Ground-state bootstrap of two coupled Kerr oscillators with three-photon driving

Bosonic modes a and b have, with no cut-off on the number of quanta,
  H = a†²a² − 4a†a − 0.25(a†³ + a³) + 0.5b†²b² − b†b + 0.5(a†b + b†a).
Bound its lowest eigenvalue E₀ on both sides.

Bounds, including derived ones, are rounded outwards (lower ones down, upper ones up). Widths, growth factors and percentages come from the printed numbers.

H conserves a†a + b†b modulo 3. Means are taken in a ground state, averaged over all phase rotations that fix H and complex conjugation, so they are real. The equations of motion are
  [a, H] = 2a†a² − 0.75a†² − 4a + 0.5b
  [b, H] = b†b² + 0.5a − b
Stationarity, ⟨[O, H]⟩ = 0, gives
  O = a†b: −2⟨a†b†a²⟩ + ⟨b†²ab⟩ + 0.75⟨a²b⟩ + 0.5⟨a†a⟩ + 3⟨b†a⟩ − 0.5⟨b†b⟩ = 0
  O = a³: 6⟨a†a⁴⟩ − 2.25⟨a†²a²⟩ − 6⟨a³⟩ + 1.5⟨a²b⟩ − 4.5⟨a†a⟩ − 1.5 = 0
No operator lowers the ground energy, so ⟨O†[H, O]⟩ ≥ 0:
  O = a: −2⟨a†²a²⟩ + 0.75⟨a³⟩ + 4⟨a†a⟩ − 0.5⟨b†a⟩ ≥ 0
  O = a†: 2⟨a†²a²⟩ − 0.75⟨a³⟩ + 0.5⟨b†a⟩ − 4 ≥ 0
  O = b: −⟨b†²b²⟩ − 0.5⟨b†a⟩ + ⟨b†b⟩ ≥ 0
  O = b†: ⟨b†²b²⟩ + 0.5⟨b†a⟩ + ⟨b†b⟩ − 1 ≥ 0
  O = a†a: 2.25⟨a³⟩ − 0.5⟨b†a⟩ ≥ 0
  O = a†b: 2⟨a†²b†a²b⟩ − ⟨a†b†²ab²⟩ − 0.75⟨b†a³b⟩ − 0.5⟨a†b†a²⟩ + ⟨a†b†ab⟩ + 0.5⟨b†²ab⟩ − ⟨b†²b²⟩ − 0.5⟨b†a⟩ − 3⟨b†b⟩ ≥ 0

For a short certificate, H equals −11.4 + Σ v†Gv, where the positive pivots of G's Gaussian elimination show that it is a sum of squares:
  v = (b†b, b†a, a†b, a†a, 1), G = [0.5, 0.0755, −0.0755, −0.0611, −0.7876; 0.0755, 0.0531, 0, −0.1344, 0.417; −0.0755, 0, 0.0473, 0.0816, −0.0196; −0.0611, −0.1344, 0.0816, 0.758, −2.53705; −0.7876, 0.417, −0.0196, −2.53705, 11.1091], pivots ≈ 0.50, 0.042, 0.033, 0.028, 0.16
    v†Gv = 0.758a†²a² − 0.0528(a†²ab + a†b†a²) − 0.0218a†b†ab + 0.5b†²b² − 4.263a†a + 0.5545(a†b + b†a) − 1.0279b†b + 11.1091
  v = (ab, a², b†, a†), G = [0.0218, 0.0528, 0, −0.0514; 0.0528, 0.242, 0.0514, −0.25; 0, 0.0514, 0.0279, −0.0545; −0.0514, −0.25, −0.0545, 0.263], pivots ≈ 0.022, 0.11, 0.0047, 0.0029
    v†Gv = 0.242a†²a² + 0.0528(a†²ab + a†b†a²) + 0.0218a†b†ab − 0.25(a†³ + a³) + 0.263a†a − 0.0545(a†b + b†a) + 0.0279b†b + 0.2909
So E₀ ≥ −11.4. With squares only, the optimum has ⟨(a†a + b†b − 5)(a†a + b†b − 6)⟩ = −0.15, which no whole number of quanta allows. Imposing the sign of such products, near the mean numbers that diagonalization gives for the Kerr modes and their total, closes 0.62% of its distance from the best upper bound found below.

By themselves, squares O†O with O above degree 2 add nothing, since their leading terms can't cancel. They count in the rows that impose both ⟨O†O⟩ ≥ 0 and ⟨O†[H, O]⟩ ≥ 0, which do not use the products. The table has the least and greatest ⟨H⟩ that the constraints allow, for all O up to a degree, from exactly checked semidefinite duals. The width between them is relative to 1.23, the best upper bound's gain over the best coherent state, whose energy is about −8.141.

constraints | free moments | lower | upper | width | seconds
squares only | 13 | −10.998 | none | — | 0.04
squares and such products | 13 | −10.988 | none | — | 0.08
both, degree 2 | 21 | −10.997 | −2.85 | 6.6 | 0.08
both, degree 3 | 52 | −9.54 | −6.35 | 2.6 | 0.3
both, degree 4 | 93 | −9.412 | −8.58 | 0.68 | 1
both, degree 5 | 145 | −9.375470 | −9.308 | 0.055 | 11

A trial state with 30 oscillator states a mode gives E₀ ≤ −9.375456. With constraints left out at degree 4, each bound's distance from the opposite end of the best interval, [−9.375470, −9.375456], grows by the factor in brackets:

restriction | lower | upper
O above degree 2 only annihilates | −10.02 (×18) | −2.87 (×8.2)
O above degree 2 has at most one creation operator | −9.88 (×14) | −5.10 (×5.4)
no O above degree 2 mixes modes | −9.54 (×4.5) | −7.02 (×3.0)
⟨O†[H, O]⟩ ≥ 0 only to degree 3, stationarity kept | −9.424 (×1.3) | −7.32 (×2.6)
⟨O†O⟩ only to degree 3 | −9.49 (×3.1) | −8.20 (×1.5)

With ⟨H⟩ at most the trial state's energy, the constraints bound other means, beside uncertified values.

mean of | certified at degree 4 | an optimum with squares only
a†a | [2.83, 3.06] | 3.33
b†b | [1.78, 2.16] | 1.95
a†²a² | [6.3, 7.4] | 8.15
a†b + b†a | [−4.52, −3.97] | −4.23
a†b†ab | [4.7, 6.3] | 6.15

The best coherent state, rounded to a = 1.7 and b = −1.3, gives E₀ ≤ −8.136. On the Fock states |2, 3⟩, |3, 2⟩, |4, 1⟩, |5, 3⟩, |6, 2⟩,
  H = [−6, 1.5, 0, −0.5√15, 0; 1.5, −7, √2, 0, −0.5√30; 0, √2, −5, 0, 0; −0.5√15, 0, 0, 0, 1.5√2; 0, −0.5√30, 0, 1.5√2, 5],
and the vector (−0.61, 1, −0.35, −0.18, 0.22) gives E₀ ≤ −9.02. The ratio ⟨a†²a²⟩/⟨a†a⟩² is in [0.67, 0.93], so the number distribution is narrower than Poisson's.